Stability against breakup of a biexciton with hole mass 3 and electron masses 5 and 1 in a plane

Four point charges move in a continuous plane, with H = Σ pᵢ²/2mᵢ + Σᵢ<ⱼ qᵢqⱼ/rᵢⱼ and ħ = 1. Particles 1 to 4 have charges −1, +1, +1, −1 and masses 5, 3, 3, 1. E is the bottom of the spectrum, at zero total momentum, with identical particles symmetric in space. Labels such as 12 name groups of particles. Is there a bound state, and by how much?

All bounds are rounded outwards (lower ones down, upper ones up), with T and the required −V rounded up. Percentages come from the printed numbers and, except the first trial function's, are rounded down.

By the HVZ theorem the continuum starts at the lowest breakup into two fragments. A trial energy proves binding only against lower bounds on those. A fragment with no attraction counts as 0, and a pair with attraction −g/r and ν = 1/mᵢ + 1/mⱼ has −2g²/ν. Triples are bounded below by a verified local energy (Barta) or by their pairs. Upper bounds come from Gaussians or from their own breakups. Rounded outwards:
12, 13: g = 1, ν = 8/15, energy −3.75
24, 34: g = 1, ν = 4/3, energy −1.5
123: [−4.2203, −4.1837], at least 11% below its pair 12
124, 134: [−3.7579, −3.7500], not shown to be below its pair 12
234: [−1.7412, −1.7306], at least 15% below its pair 24

The breakups, up to symmetry, are:
fragments | their charges | energy
12 + 34 | 0, 0 | −5.25
123 + 4 | +1, −1 | [−4.2203, −4.1837]
124 + 3 | −1, +1 | [−3.7579, −3.7500]
234 + 1 | +1, −1 | [−1.7412, −1.7306]
14 + 23 | −2, +2 | 0
The lowest is 12 + 34.

A first trial function is exp(−Σ aᵢⱼrᵢⱼ²), with a₁₂ = a₁₃ = 2.4, a₂₄ = a₃₄ = 0.38 and the rest zero. Its kinetic energy is Σaν ≈ (2 × 2.4 × 8/15 + 2 × 0.38 × 4/3) ≈ 3.57. Each ⟨1/r⟩ is √(2π/Ω), where Ω is the pair's resistance in a network of conductances aᵢⱼ: Ω₁₂ = Ω₁₃ = 0.3882, Ω₁₄ = 1.524, Ω₂₃ = 0.7194, Ω₂₄ = Ω₃₄ = 1.496. The potential energy is −2 × 4.023 + 2.030 + 2.955 − 2 × 2.049 ≈ −7.16. The total, about −3.59, is 32% short of −5.2500.

Sums of such Gaussians, symmetrized and with every aᵢⱼ locally optimized as a random search adds terms, under a growing cap on their widths, give in ball arithmetic the upper bounds U. Margins are relative, and rounded down.
Gaussians | U | margin below −5.2500 | seconds
1 | −4.35 | −17.2% | 0.02
3 | −5.25 | 0% | 0.07
8 | −5.61 | 6.85% | 0.2
20 | −5.7343 | 9.22% | 0.7
60 | −5.7622 | 9.75% | 2.0
200 | −5.7644 | 9.79% | 9.5

U first passes −5.2500 with eight Gaussians. The system is bound, by at least 0.514. A separate splitting of H into triples gives E ≥ −6.593, so the binding energy is at most 1.35.

In the last trial state (⟨1/r⟩ is rounded so as to raise the energy, and ⟨r⟩ is uncertified):
pairs | qᵢqⱼ | ⟨1/r⟩ | ⟨r⟩ | ⟨r⟩ of the pair alone
12, 13 | −1 | 5.3845 | 0.432 | 0.267
14 | +1 | 1.9643 | 0.819 | –
23 | +1 | 2.4008 | 0.652 | –
24, 34 | −1 | 2.5624 | 0.747 | 0.667
Its potential energy is thus V ≤ −11.528, and its kinetic energy is found to be T ≤ 7.6863/m₁ + 4.5187/m₂ + 4.5187/m₃ + 1.2148/m₄. For other masses the same state, best dilated, gives E ≤ −V²/(4T). That proves binding if it's below each breakup whose fragments don't have opposite charges, since a 1/r tail binds any that do. For example:
change | T | E ≤ | those breakups ≥ | verdict
m₁ × 0.8 | 6.1489 | −5.403 | −4.929 (12 + 34) | bound
m₁ × 1.25 | 5.4571 | −6.088 | −5.555 (12 + 34) | bound
m₂ × 0.8 | 6.1411 | −5.410 | −5.162 (13 + 24) | bound
m₂ × 1.25 | 5.4633 | −6.081 | −5.786 (12 + 34) | bound
m₄ × 0.8 | 6.0683 | −5.474 | −5.014 (12 + 34) | bound
m₄ × 1.25 | 5.5216 | −6.017 | −5.515 (12 + 34) | bound
m₂ and m₃ × 0.8 | 6.5177 | −5.097 | −4.656 (12 + 34) | bound
m₂ and m₃ × 1.25 | 5.1621 | −6.436 | −5.865 (12 + 34) | bound
At the original masses it's enough that −V ≥ 11.003 > √(4 × 5.7646 × 5.2500). The repulsions add up to at most 4.366 and can only raise thresholds, so they could all be 12% stronger.